Delsarte–Yudin and Cohn–Woo three-point bounds for 34 axes on ℝP⁷ with the logarithmic repulsion −ln r

N = 34 undirected axes in ℝ⁸ act as classical particles. Two at an angle θ have the distance r = sin θ. The energy E sums −ln r over all 561 pairs, and E₀ is its minimum.

Bounds are rounded outwards (lower ones down, upper ones up). The percentages that pairs and triples leave or close come from the printed bounds.

With t = cos²θ, a pair has f(t) = −½ ln(1 − t). The zonal polynomials of ℝP⁷ are P₁ = (8t − 1)/7, P₂ = (40t² − 20t + 1)/21, P₃ = (896t³ − 840t² + 180t − 5)/231, P₄ = (3840t⁴ − 5376t³ + 2240t² − 280t + 5)/429, … By the addition theorem, each structure factor S_k = 1 + (1/17) Σ_pairs P_k(t) is a sum of squares. For h = Σ c_k P_k,
E = 578 c₀ − 17 h(1) + Σ_pairs (f − h) + 17 Σ_(k≥1) c_k S_k,
so E₀ ≥ 578 c₀ − 17 h(1) if h ≤ f and c₁, c₂, … ≥ 0.

Where should h touch f? The uniform moments are ⟨t^j⟩ = 1/8, 3/80, … If S₁ to S_m vanished, a particle's 33 partners would have Σ t^j = 34⟨t^j⟩ − 1 = 13/4, 11/40, … up to j = m. Rule m, the Gauss or Radau quadrature for these sums, puts w partners at each root t of a polynomial. As f's derivatives are nonnegative, its Hermite interpolant there is an h ≤ f. Each has c_k ≥ 0, and proves E₀ ≥ 17 Σ w f. The last column is the rule's own 1 + Σ w P_(m+1)(t), which no real configuration can make negative. All entries are calculated from the unrounded t and w.
m | polynomial | t (w) | f(t) | lower bound | S_(m+1)
1 | 132t − 13 | 0.098 (33) | 0.05184 | 29.081 | 0.086
At m = 2 the rule needs w = −5.4 at t = 0. Rule 1 has S₃ = 1.8, S₄ = 0.57, S₅ = 1.2, S₆ = 1.0, S₇ = 0.93, and nothing negative up to k = 12, so by duality those degrees add nothing.

The tangent at t = 0.1 is, to 6 decimals,
h = 0.05268 + 0.555556(t − 0.1)
= −0.002875 + 0.555556t
= 0.066569 + 0.486111 P₁.
Here f − h = (t − 0.1)² f⁽²⁾(ξ)/2 ≥ 0, h(1) = 0.55268 and E₀ ≥ 29.08.

Rule 1 needs equiangular axes with Σ_z (x·z)(z·y) = (17/4) x·y. Among the 32 triangles on a pair, positive minus negative products of cosines would number (9/4)/√t = 7.1696, so 19.5848 would be positive, which isn't an integer. About one particle, each of its partners would see others at azimuthal cosines 0.239 (×19.585), −0.457 (×12.415), so (from the unrounded values) their structure factors on S⁶ would start 0, 0, 0.12, 0.07, 2.1, 1.64.

For three distinct particles x, y, z let u = x·y, v = x·z, p = y·z − uv and q = (1 − u²)(1 − v²). The zonal polynomials of the azimuths about x become Q₀ = 1, Q₁ = p, Q₂ = (7p² − q)/6, Q₃ = (3p³ − pq)/2, Q₄ = (33p⁴ − 18p²q + q²)/16, Q₅ = (143p⁵ − 110p³q + 15pq²)/48, … Averaged over triples, for i, j of the parity of k, M_k[i, j] = 32⟨u^i v^j Q_k⟩ + ⟨u^(i+j) (1 − u²)^k⟩ is positive semidefinite, by the same addition theorem, and the Gram determinant requires q ≥ p². A semidefinite program adds this up to total degree D, and interval arithmetic verifies its bound (D = 20 lost precision and is left out).
D | moments | nearest shells t (w) with w > 0.06, uncertified | lower bound | seconds
8 | 14 | 0.1 (33) | no gain | 0.2
12 | 33 | 0.1 (33) | no gain | 0.4
16 | 63 | 0.1 (33) | no gain | 1.2

The best of 1000 numerical descents has, numerically, 3 kinds of site (20 + 10 + 4). Its pairs lie at t = 0.046 (×40), 0.051 (×2), 0.061 (×15), 0.067 (×40), 0.080 (×120), 0.083 (×20), 0.097 (×40), 0.103 (×80), 0.111 (×80), 0.123 (×40), 0.142 (×30), 0.149 (×4), 0.153 (×40), 0.155 (×10), where f = 0.02363, 0.02643, 0.03141, 0.03472, 0.04188, 0.04333, 0.05123, 0.05430, 0.05864, 0.06561, 0.07648, 0.08092, 0.08299, 0.08438 (at the unrounded t). Its verified energy gives 29.081 ≤ E₀ ≤ 29.241. Random positions average 42.91, so the correlation energy (the amount that the upper bound saves) is 13.67. Pairs alone leave 1.2% of the correlation energy. Triples close 0% of that at D = 8, 0% at D = 12 and 0% at D = 16, leaving 1.2%.